Barta bounds for the 4fφ level of He⁺ beside an antiproton at R = 8

An electron in ℝ³ has H = −½Δ − 2/r_A + 1/r_B in atomic units, with A and B fixed 8 apart. With ξ = (r_A+r_B)/8 and η = (r_B−r_A)/8, 4fφ is ρ³e^(3iφ)f(ξ)g(η), in cylindrical ρ and φ, where f has no node and g has no node. We enclose its energy E without any integral.

Bounds are rounded outwards (lower ones down, upper ones up). Gaps come from the printed bounds.

For E = −(1/32)p², 2r_Ar_B(H−E) acts on fg as the sum of
X = −(ξ²−1)∂² − 8ξ∂ + p²(ξ²−1) − 8ξ and Y = −(1−η²)∂² + 8η∂ + p²(1−η²) − 24η.
X's lowest eigenvalue α and Y's lowest β grow with p and cancel at 4fφ, so α + β ≥ 0 at some p proves E ≥ −(1/32)p². By Barta's inequality they lie within the ranges of Xf/f and Yg/g for positive trial functions.

From below, take p = 1.222, t = (ξ−1)/(ξ+1) in [0,1), and f = (ξ+1)^(−0.72) e^(−1.222ξ)h(t). Then Xf/f has the term (2.444×3.28 − 8)ξ ≥ 0.01632, and the rest is 4.6397 + 1.6416t − [t(1−t)²h″ + (4 − 8.328t − 0.56t²)h′]/h. Put h = exp(∫v dt) with v = −0.19. That makes the rest
5.3997 + 0.0232t − 0.0342t² − 0.0361t³,
whose turning and end values are 5.3997 at t = 0, 5.4028 at 0.24 and 5.3526 at 1. Adding the ξ term's 0.01632, α ≥ 5.368.
Put g = exp(∫v dη) with v = 2.64 − 0.31η. Then Yg/g = 1.4933 − 24η − 1.4933η² − (1−η²)(6.6596 − 1.6368η + 0.0961η²) + 8η(2.64 − 0.31η)
= −5.1663 − 1.2432η + 2.5902η² − 1.6368η³ + 0.0961η⁴,
whose turning and end values are 0.4000 at η = −1, −5.3529 at 0.36, −5.3013 at 0.78 and −5.3600 at 1. So β ≥ −5.360, α + β ≥ 0.008, and E ≥ −(1/32)(1.222)² ≥ −0.04667. Here and below, coefficients are shown rounded, but each step and value uses the exact ones.

From above, take p = 1.195, and f = (ξ+1)^(−0.66) e^(−1.195ξ)h(t). Then Xf/f has the term (2.39×3.34 − 8)ξ ≤ −0.0174, and the rest is 4.217 + 1.544t − [t(1−t)²h″ + (4 − 8.1t − 0.68t²)h′]/h. Put h = exp(∫v dt) with v = −0.18. That makes the rest
4.937 + 0.054t − 0.058t² − 0.032t³,
whose turning and end values are 4.937 at t = 0, 4.948 at 0.36 and 4.901 at 1. Adding the ξ term's −0.0174, α ≤ 4.94.
Put g = exp(∫v dη) with v = 2.89 − 0.74η. Then Yg/g = 1.428 − 24η − 1.428η² − (1−η²)(7.612 − 4.277η + 0.548η²) + 8η(2.89 − 0.74η)
= −6.184 + 3.397η − 0.284η² − 4.277η³ + 0.548η⁴,
whose turning and end values are −5.040 at η = −1, −7.386 at −0.51, −5.055 at 0.52 and −6.800 at 1. So β ≤ −5.04, α + β ≤ −0.1, and E ≤ −(1/32)(1.195)² ≤ −0.0446.

At p = 1.222, α's floor 5.368 becomes 4.65 without the coefficient −0.19. At p = 1.222, β's floor −5.360 becomes −26.48 without the coefficient 2.64 and −5.86 without the coefficient −0.31.

Tuning p and the polynomials in the two exponents, of the listed degrees in t and η, gives these bounds on E. It starts from a fit to the finite-difference results below. The slack is how far the floors lie under α and β at the true p.
degrees | lower | upper | gap/(−E) | slack under α, β | time
0, 0 | −0.234 | −0.006 | 494% | 0.8, 19 | 3 ms
0, 1 | −0.0502 | −0.0312 | 41% | 0.8, 0.3 | 20 ms
1, 2 | −0.0465 | −0.0451 | 3.0% | 0.02, 0.05 | 40 ms
1, 3 | −0.04626 | −0.04596 | 0.65% | 0.02, 0.005 | 50 ms
2, 4 | −0.046175 | −0.046149 | 0.056% | 0.0003, 0.001 | 60 ms
3, 6 | −0.04616933 | −0.04616845 | 0.0019% | 9×10⁻⁶, 6×10⁻⁵ | 70 ms
4, 8 | −0.046169124 | −0.046169051 | 0.00016% | <10⁻⁶, 1×10⁻⁵ | 0.1 s

Finite differences, uncertified, give E ≈ −0.0461691 and α = −β ≈ 5.315. At degree 2, the best Yg/g touches its floor at 0.37 (weight 0.85) and 1.00 (weight 0.15), the weights being the Lagrange multipliers of the search for the highest floor. As a distribution these have ⟨η⟩ = 0.46 and ⟨η²⟩ = 0.27, against the true 0.46 and 0.27.